Second-order perturbation theory made rigorous: a lower bound on the ¹D energy of Fe²²⁺

In Fe²²⁺, N = 4 electrons move around a fixed nucleus of charge Z = 26. In atomic units their nonrelativistic Hamiltonian is H = Σ h_i + Σ 1/r_ij, with h = −½∇² − Z/r and the second sum over the 6 pairs. We bound E, the lowest energy with total spin S = 0, orbital angular momentum L = 2 and even parity, in the continuum and not just in a basis set. H conserves those and the z components of S and L, so we fix them all. States and levels of H always mean those of this sector. Working is shown rounded, but the final bounds have been verified in interval arithmetic from the exact integrals. Bounds on E are rounded outwards, and the windows between them come from the printed numbers. Some other working uses unrounded values, so its last digits may not match, and a number printed as zero may only be small.

Shells and pairs
The levels of h are −Z²/2n², which is −338 for the K shell (1s) and −84.5 for the L shell (2s and 2p). Call everything orthogonal to them external, or X. There h ≥ −Z²/18 = −37.6. The lowest occupation of the shells is K²L², with a one-electron energy of −(5/4)Z² = −845. Its only ¹D term comes from the configuration 1s² 2p². Call it Φ. Here are the hydrogenic pair states ψ, with the mean number of pairs that Φ has in each. The last column is the squared norm of the part of ψ/r₁₂ in which both electrons are external.
pair | number | ⟨r₁₂⟩ | ⟨1/r₁₂⟩ | both external
1s² ¹S | 1 | 0.08413 | 16.25 | 130
1s2s ¹S | 0 | 0.2373 | 6.027 | –
1s2s ³S | 0 | 0.2408 | 4.886 | –
1s2p ¹P° | 1 | 0.1965 | 6.757 | 12.8
1s2p ³P° | 3 | 0.2070 | 5.869 | 2.96
2p² ¹D | 1 | 0.2717 | 4.814 | 8.68

The upper bound
Summed over the pairs, the repulsion is 16.25 + 6.757 + 3·5.869 + 4.814 = 45.4, so the hydrogenic state has the energy −799.6. With Z − q in place of Z in its orbitals, it has −(5/4)(Z² − q²) + 1.747(Z − q). That is least at q = 0.699, and gives E ≤ −800.1. Hydrogenic orbitals with the separate charges 25.6 for 1s and 24 for 2p give E ≤ −800.7.

Floors under the other states
Bazley's inequality says that 1/r₁₂ ≥ Π(Π r₁₂ Π)⁻¹Π for any projector Π on pair states. For each pair we may choose Π according to where the other electrons are, since that commutes with everything that acts on the pair. Take Π to project on the KK, KL or LL pair states, whichever makes the number of K electrons 2. The resulting Hamiltonian conserves the occupation of the shells. With two K electrons, each pair within the K and L shells keeps a repulsion of 1/⟨r₁₂⟩. All other pairs keep nothing.

In K²LX, the K and L electrons must have spin 1/2. Of such terms, 1s² 2s ²S keeps the least repulsion, 11.89 + (1/2)·4.214 + (3/2)·4.152 = 20.2. In the same way, each other occupation that occurs in the sector has a floor under its energy.
occupation | one-electron energy ≥ | lowest term | repulsion kept | floor
K²LX | −798.1 | 1s² 2s ²S | 20.2 | −777.8
K²X² | −751.1 | 1s² ¹S | 11.9 | −739.2
KL³ | −591.5 | – | 0 | −591.5
KL²X | −544.6 | – | 0 | −544.6
KLX² | −497.6 | – | 0 | −497.6
L⁴ | −338.0 | – | 0 | −338.0
L³X | −291.1 | – | 0 | −291.1
L²X² | −244.1 | – | 0 | −244.1
Of the remaining occupations that symmetry doesn't rule out, KX³ has the lowest floor, −450.7.
Φ itself keeps a repulsion of 35.2, for an energy of −809.8. So far, then, E ≥ −809.9.

Treating Φ exactly
We needn't give up any repulsion in Φ. Let μ = ⟨Φ|H|Φ⟩ = −799.6, and let R = (H − μ)Φ be the residual. Divide the states orthogonal to Φ into parts, such that H is at least the operator that equals μ + g_c on part c, and let w_c be the squared norm of R in that part. For a state aΦ + Σ χ_c, completing the square in each χ_c gives
⟨H − μ + x⟩ ≥ x|a|² + Σ [2 Re(a⟨χ_c|R⟩) + (x + g_c)|χ_c|²] ≥ [x − Σ w_c/(x + g_c)]|a|².
So E ≥ μ − x whenever every x + g_c is positive and x ≥ Σ w_c/(x + g_c). This is the Feshbach–Schur, or Löwdin, bound. Each gap g_c is a floor less μ.

Since Φ is an eigenstate of Σ h_i, R is just the part of (Σ 1/r_ij)Φ that is orthogonal to Φ. Its weight in KLX² is 12.8 + 3·2.96 = 21.7. Its weight in K²LX can be estimated from the spherical mean Y(r) of the potential that an outer electron feels from the others. The external part of Y times its orbital has a squared norm of ⟨Y²⟩ less the part within K and L, which is 351.0 − 301.0 = 50.1 for 2p. That adds up to 100 over the outer electrons, and with exchange and the other moves it is 82.5. Its whole squared norm is the variance σ² = 320, and the lowest gap is g = 21.7. Temple's inequality would give x = σ²/g = 14.7. Our inequality with a single part needs x(x + 21.7) = 320, or x = 10.1. But not all of R lies at the lowest floor. With one part for each occupation, x = 4.0:
part | weight w | gap g | w/(x + g)
K²LX | 82.5 | 21.7 | 3.2
K²X² | 8.68 | 60.3 | 0.1
KL³ | 19.3 | 208.1 | 0.1
KL²X | 51.0 | 255.0 | 0.2
KLX² | 21.7 | 302.0 | 0.1
L⁴ | 0.523 | 461.6 | 0.0
L³X | 6.73 | 508.5 | 0.0
L²X² | 130 | 555.5 | 0.2

Step 1
We can divide a part further by the hydrogenic shell n of its external electrons, counting the continuum as n = ∞. Beyond shell n, each has h ≥ −Z²/2(n + 1)². At each step we try separating the next shell wherever we can, as far as n = 4 for one external electron and n = 3 for two.

Fixing the angular momentum l of a lone external electron fixes the parity of the others and limits their L, which can rule out their lowest term. In each part of K²LX that isn't yet divided by l, we try separating the l with the most weight among those that would raise the floor.

The Hamiltonian H′ behind the floors discards D = H − H′ ≥ 0, whose mean in Φ is Δ = 45.4 − 35.2 = 10.3. With P = |Φ⟩⟨Φ|, our bound amounts to dropping (1 − P)D(1 − P). If we drop (1 − τP)D(1 − τP) instead, R is multiplied by τ, and Φ loses (1 − τ)²Δ. Writing s = Σ w_c/(x + g_c), the condition becomes x ≥ (1 − τ)²Δ + τ²s, which at the best τ is x ≥ sΔ/(s + Δ).

Of the seven divisions that we try, we list the best two.
try | x falls by
separate n = 3 in K²LX | 0.8
separate l = 1 in K²LX | 0.1
use the discarded repulsion | 1.0
So we use the discarded repulsion. Then x = 2.9, with s = 4.1.

Step 2
Of the seven divisions that we try, we list the best three.
try | x falls by
separate n = 3 in K²LX | 0.5
separate l = 1 in K²LX | 0.1
separate n = 3 in K²X² | 0.0
So we separate n = 3 in K²LX. Then x = 2.4, with:
part | weight w | gap g | w/(x + g)
K²LX with n = 3 for X | 25.3 | 21.7 | 1.0
K²LX with n ≥ 4 for X | 57.2 | 38.2 | 1.4

Step 3
The floors don't need any repulsion in Φ. So where Π would put a pair's electron back in the L shell to make K²L², we can instead project on pairs with that electron in shell n = 3. The largest eigenvalue of r₁₂ is under 13.62/Z with a K partner and 16.81/Z with an L partner, so that shell's floor in K²LX rises by 26(2/13.62 + 1/16.81) = 5.4. But Φ then keeps only its KK repulsion, so Δ grows to 33.5.

Of the eight divisions that we try, we list the best three.
try | x falls by
separate l = 1 in K²LX with n = 3 for X | 0.0
separate n = 4 in K²LX | 0.1
separate l = 1 in K²LX with n ≥ 4 for X | 0.0
let the n = 3 electron of K²LX feel the repulsion | −0.3
We keep a try only if it lowers x by at least 0.2, before rounding. Here none does, so we stop.

The proof
Take x = 2.5. The lowest gap of any state is 21.7, so every x + g_c is positive, and Σ w_c/(x + g_c) = 25.342/24.238 + 57.204/40.669 + 8.6802/62.847 + 19.272/210.57 + 50.950/257.52 + 21.652/304.46 + 0.52262/464.07 + 6.7305/511.02 + 129.51/557.96 = 3.20. With Δ = 10.28, that makes sΔ/(s + Δ) = 2.44 ≤ x. So E ≥ μ − 2.5, with μ ≥ −799.6.

Result
−802.1 ≤ E ≤ −800.7. The window of 1.4 is 3.1% of the hydrogenic state's repulsion, where Bazley's inequality alone left 9.2. For comparison, we try the hydrogenic states of four other terms, each at its best q. Two come out below our window, and the higher of those is 1s² 2s 2p ³P°. It has a repulsion of 1.624Z, so with q = 0.650 its energy is at most −803.2. That proves that the lowest ¹D state lies at least 1.1 above the lowest ³P° state.